Casimir bounds for spins 1/2 on a polyhedron of 8 triangles and 4 quadrilaterals

All 10 sites have spin s = 1/2. H = Σ J Sᵢ·Sⱼ over 20 bonds:
J = 1 on the path 1–2–…–10, 1–4, 1–7, 2–9, 3–5, 3–10, 4–6, 5–10, 6–8, 6–10, 7–9, 8–10
Bound E₀, the lowest of its 1024 energies, by splitting H into solvable pieces.

Bounds are rounded outwards (lower ones down, upper ones up). Gaps, the slack and its shares come from the printed numbers.

If H is a sum of pieces, E₀ is at least the sum of their lowest eigenvalues. S(A) sums the spins on the sites A, so S(A)² = Σ s(s+1) + 2Σ Sᵢ·Sⱼ. Two such spins of sizes a and b, coupled to c (written a ⊗ b → c), have S(A)·S(B) = [c(c+1) − a(a+1) − b(b+1)]/2. Images are under the 4 symmetries generated by (1 2)(3 4)(6 10)(7 9) and (1 2)(3 7)(4 9)(5 8)(6 10).

Minimizing each bond, E₀ ≥ −20×(1/2)×(1/2 + 1) = −15. That would need S₆·S(4,5,7,8,10) = −5×0.75 = −3.75, below its minimum −1.75.

A star is a site with some of its neighbours. A linear program shares the couplings among stars:
  0.5 S₆·S(4,5,7,8,10) ≥ −0.5×(1/2)×(5/2 + 1) = −0.875; likewise S₁₀·S(3,5,6,8,9)
  0.5 S₃·S(2,4,5,10) ≥ −0.5×(1/2)×(2 + 1) = −0.75; likewise S₄·S(1,3,5,6), S₇·S(1,6,8,9) and S₉·S(2,7,8,10)
  0.5 S₅·S(3,4,6,10) ≥ −0.5×(1/2)×(2 + 1) = −0.75; likewise S₈·S(6,7,9,10)
  0.5 S₁·S(2,4,7) ≥ −0.5×(1/2)×(3/2 + 1) = −0.625; likewise S₂·S(1,3,9)
Pairs in several pieces get their full J: 2×0.5 = 1 on 1–2, 1–4, 3–4, 3–5, 3–10, 5–6, 6–10 (and pairs equivalent by symmetry). So E₀ ≥ −2×0.875 − 4×0.75 − 2×0.75 − 2×0.625 = −7.5. No weights do better: ⟨Sᵢ·Sⱼ⟩ = −0.75 on 1–2, 6–10; −0.25 on 1–4, 1–7, 2–3, 2–9, 3–10, 4–6, 5–6, 5–10, 6–7, 6–8, 8–10, 9–10; −0.5 on 3–4, 3–5, 4–5, 7–8, 7–9, 8–9 obeys all such inequalities at this energy. But it makes S(3,4,5)² = 2.25 + 2×(−3×0.5) = −0.75, below its minimum 0.75.

Adding triangles:
  0.5 S₁·S(2,4,7) ≥ −0.5×(1/2)×(3/2 + 1) = −0.625; likewise S₂·S(1,3,9)
  0.3 S₃·S(2,4,10) ≥ −0.3×(1/2)×(3/2 + 1) = −0.375; likewise S₄·S(1,3,6), S₇·S(1,6,9) and S₉·S(2,7,10)
  0.1 S₆·S(4,7,10) ≥ −0.1×(1/2)×(3/2 + 1) = −0.125; likewise S₁₀·S(3,6,9)
  0.2 S₁·S(4,7) ≥ −0.2×(1/2)×(1 + 1) = −0.2; likewise S₂·S(3,9)
  0.2 S(3,4,5)² ≥ 0.2×(1/2)×(3/2) = 0.15; likewise S(7,8,9)²
  0.3 S(3,5,10)² ≥ 0.3×(1/2)×(3/2) = 0.225; likewise S(4,5,6)², S(6,7,8)² and S(8,9,10)²
  0.2 S(5,6,10)² ≥ 0.2×(1/2)×(3/2) = 0.15; likewise S(6,8,10)²
Pairs in several pieces get their full J: 2×0.5 = 1 on 1–2; 0.5 + 0.3 + 0.2 = 1 on 1–4; 0.4 + 2×0.3 = 1 on 3–4; 0.6 + 0.4 = 1 on 3–5, 5–6; 0.6 + 0.3 + 0.1 = 1 on 3–10; 2×0.4 + 2×0.1 = 1 on 6–10 (and pairs equivalent by symmetry). Subtract the squares' s(s+1) terms, 6×0.75 = 4.5. So E₀ ≥ −2×0.625 − 4×0.375 − 2×0.125 − 2×0.2 + 2×0.15 + 4×0.225 + 2×0.15 − 4.5 = −6.4. Bicliques such as S(3,6)·S(4,5,10) gain nothing.

S(A)², S(B)² and S(A)·S(B) commute, so mixed pieces are solvable too, bonded or not:
  (17/50) S₆·S(4,5,7,8,10) + (53/1000) S(4,5,7,8,10)² is least at 1/2 ⊗ 3/2 → 1: (17/50)×(−5/4) + (53/1000)×(15/4) = −181/800 [2 images]
  −(77/500) S(1,3)·S(6,8,9) + (3/500) S(1,3)² + (13/250) S(6,8,9)² is least at 1 ⊗ 1/2 → 3/2: −(77/500)×(1/2) + (3/500)×2 + (13/250)×(3/4) = −13/500 [4 images]
  (231/500) S₃·S(2,4,5,10) + (29/500) S(2,4,5,10)² is least at 1/2 ⊗ 1 → 1/2: (231/500)×(−1) + (29/500)×2 = −173/500 [4 images]
  (19/500) S(3,5)·S(2,4,10) + (47/1000) S(3,5)² is least at 1 ⊗ 3/2 → 1/2: (19/500)×(−5/2) + (47/1000)×2 = −1/1000 [4 images]
  (2/25) S(5,6)·S(4,7,10) + (1/10) S(5,6)² is least at 1 ⊗ 3/2 → 1/2: (2/25)×(−5/2) + (1/10)×2 = 0 [4 images]
  (1/2) S₁·S(2,4,7) + (83/1000) S(2,4,7)² is least at 1/2 ⊗ 3/2 → 1: (1/2)×(−5/4) + (83/1000)×(15/4) = −251/800 [2 images]
  −(7/50) S(1,6)·S(3,9) + (19/500) S(1,6)² + (9/500) S(3,9)² is least at 1 ⊗ 1 → 2: −(7/50)×1 + (19/500)×2 + (9/500)×2 = −7/250 [2 images]
  −(4/125) S₃·S(6,8) + (1/125) S(6,8)² is least at 1/2 ⊗ 1 → 3/2: −(4/125)×(1/2) + (1/125)×2 = 0 [4 images]
  −(53/250) S₅·S₈ ≥ −(53/250)×(1/2)×(1/2) = −53/1000
Pairs in several pieces get their full J: 2×1/2 = 1 on 1–2; 83/500 + 29/250 + 3/250 − 7/50 − 77/500 = 0 on 1–3; 1/2 + 231/500 + 19/500 = 1 on 1–4; 29/250 + 19/500 − 77/500 = 0 on 1–5; 2×29/250 + 19/250 − 2×77/500 = 0 on 1–6; 2×231/500 + 2×19/500 = 1 on 3–4; 231/500 + 29/250 + 53/500 + 13/125 + 47/500 + 2/25 + 19/500 = 1 on 3–5; 29/250 + 53/500 + 13/125 − 4/125 − 7/50 − 77/500 = 0 on 3–6; 53/500 + 2/25 − 4/125 − 77/500 = 0 on 3–8; 83/500 + 53/500 + 9/250 − 2×77/500 = 0 on 3–9; 231/500 + 17/50 + 2×2/25 + 19/500 = 1 on 3–10; 17/50 + 1/5 + 29/250 + 53/500 + 13/125 + 2/25 + 19/500 + 2/125 = 1 on 5–6; 2×53/500 − 53/250 = 0 on 5–8; 2×17/50 + 4×2/25 = 1 on 6–10 (and pairs equivalent by symmetry). Subtract the squares' s(s+1) terms, (1023/250)×(3/4) = 3069/1000. So E₀ ≥ −2×181/800 − 4×13/500 − 4×173/500 − 4×1/1000 − 2×251/800 − 2×7/250 − 53/1000 − 3069/1000 = −23/4.

Any state's mean energy bounds E₀ from above. A collinear state with 2, 4, 7, 10 down frustrates 3–5, 5–6, 6–8, 8–9 and gives −16×0.25 + 4×0.25 = −3. In a coupled state Sᵢ acts as gᵢS(A) (projection theorem), with g = 1 at first. Joining A to B adds the energy K times the product S(A)·S(B), where K = Σ J gᵢgⱼ over the bonds between them:
  Align S(4,10) to 1: g = 1/2.
  Align S(6,9) to 1: g = 1/2.
  S(4,10) with S₅, 1 ⊗ 1/2 → 1/2: product (0.75 − 2 − 0.75)/2 = −1, K = 2×1×(1/2) = 1, energy −1; g scales by (2 − 1)/0.75 = 4/3 and −1/3.
  S₂ with S(4,5,10), 1/2 ⊗ 1/2 → 1: product (2 − 0.75 − 0.75)/2 = 0.25, K = 0, energy 0; g scales by 1/2 and 1/2.
  S(6,9) with S₈, 1 ⊗ 1/2 → 1/2: product (0.75 − 2 − 0.75)/2 = −1, K = 2×1×(1/2) = 1, energy −1; g scales by (2 − 1)/0.75 = 4/3 and −1/3.
  S(2,4,5,10) with S₃, 1 ⊗ 1/2 → 1/2: product (0.75 − 2 − 0.75)/2 = −1, K = 1×(1/2) + 2×1×(1/3) + 1×(−1/6) = 1, energy −1; g scales by (2 − 1)/0.75 = 4/3 and −1/3.
  S₁ with S(6,8,9), 1/2 ⊗ 1/2 → 1: product (2 − 0.75 − 0.75)/2 = 0.25, K = 0, energy 0; g scales by 1/2 and 1/2.
  S(2,3,4,5,10) with S₇, 1/2 ⊗ 1/2 → 1: product (2 − 0.75 − 0.75)/2 = 0.25, K = 0, energy 0; g scales by 1/2 and 1/2.
  S(1,6,8,9) with S(2,3,4,5,7,10), 1 ⊗ 1 → 0: product (0 − 2 − 2)/2 = −2, K = 28/27, energy −56/27.
So E₀ ≤ −3×1 − 56/27 = −137/27, with S = 0.

method | certified E₀ | relative gap to −5.3935
20 bonds | ≥ −15.0000 | 178%
+ 126 stars | ≥ −7.5000 | 39%
+ 8 triangles | ≥ −6.4000 | 19%
+ 19 bicliques | ≥ −6.4000 | 19%
27 pieces as above | ≥ −5.7500 | 6.6%
best mixed pieces found (0.2 s) | ≥ −5.7276 | 6.2%
SDP, ⟨O†O⟩ ≥ 0 for O linear in the spins (16 moments, <0.1 s) | ≥ −9.8671 | 83%
SDP, O quadratic (194 moments, 0.2 s) | ≥ −5.4724 | 1.5%
collinear | ≤ −3.0000 | 44%
coupled | ≤ −5.0740 | 5.9%
diagonalization (blocks ≤ 90, <0.1 s) | −5.3936 to −5.3935 | 0

Uncertified ⟨Sᵢ·Sⱼ⟩, averaged over images, in the ground state (coupled state in brackets): −0.392 (−0.333) on 1–2, −0.399 (−0.361) on 1–4, −0.402 (−0.333) on 3–4, −0.099 (−0.167) on 3–5, −0.205 (−0.241) on 3–10, −0.331 (−0.213) on 5–6, −0.059 (−0.148) on 6–10. The last split's slack, −5.3935 + 5.75 = 0.3565, divides among its pieces by how far their means in that state (from unrounded correlations) exceed their minima:
piece | mean | minimum | share with images
0.462 S₃·S(2,4,5,10) + 0.058 S(2,4,5,10)² | −0.3217 | −0.346 | 27%
−0.154 S(1,3)·S(6,8,9) + 0.006 S(1,3)² + 0.052 S(6,8,9)² | −0.0034 | −0.026 | 25%
0.34 S₆·S(4,5,7,8,10) + 0.053 S(4,5,7,8,10)² | −0.204 | −181/800 | 12%
−0.14 S(1,6)·S(3,9) + 0.038 S(1,6)² + 0.018 S(3,9)² | −0.012 | −0.028 | 9%
0.038 S(3,5)·S(2,4,10) + 0.047 S(3,5)² | 0.0069 | −0.001 | 9%
0.5 S₁·S(2,4,7) + 0.083 S(2,4,7)² | −0.302 | −251/800 | 7%
0.08 S(5,6)·S(4,7,10) + 0.1 S(5,6)² | 0.0058 | 0 | 7%
−0.032 S₃·S(6,8) + 0.008 S(6,8)² | 0.0029 | 0 | 3%
−0.212 S₅·S₈ | −0.0516 | −0.053 | <0.5%
Rounding makes the shares total 99%.

Diagonalization finds S = 0 for the ground state. It puts other total spins, led by 1, above −4.9903, so at least 0.4032 higher.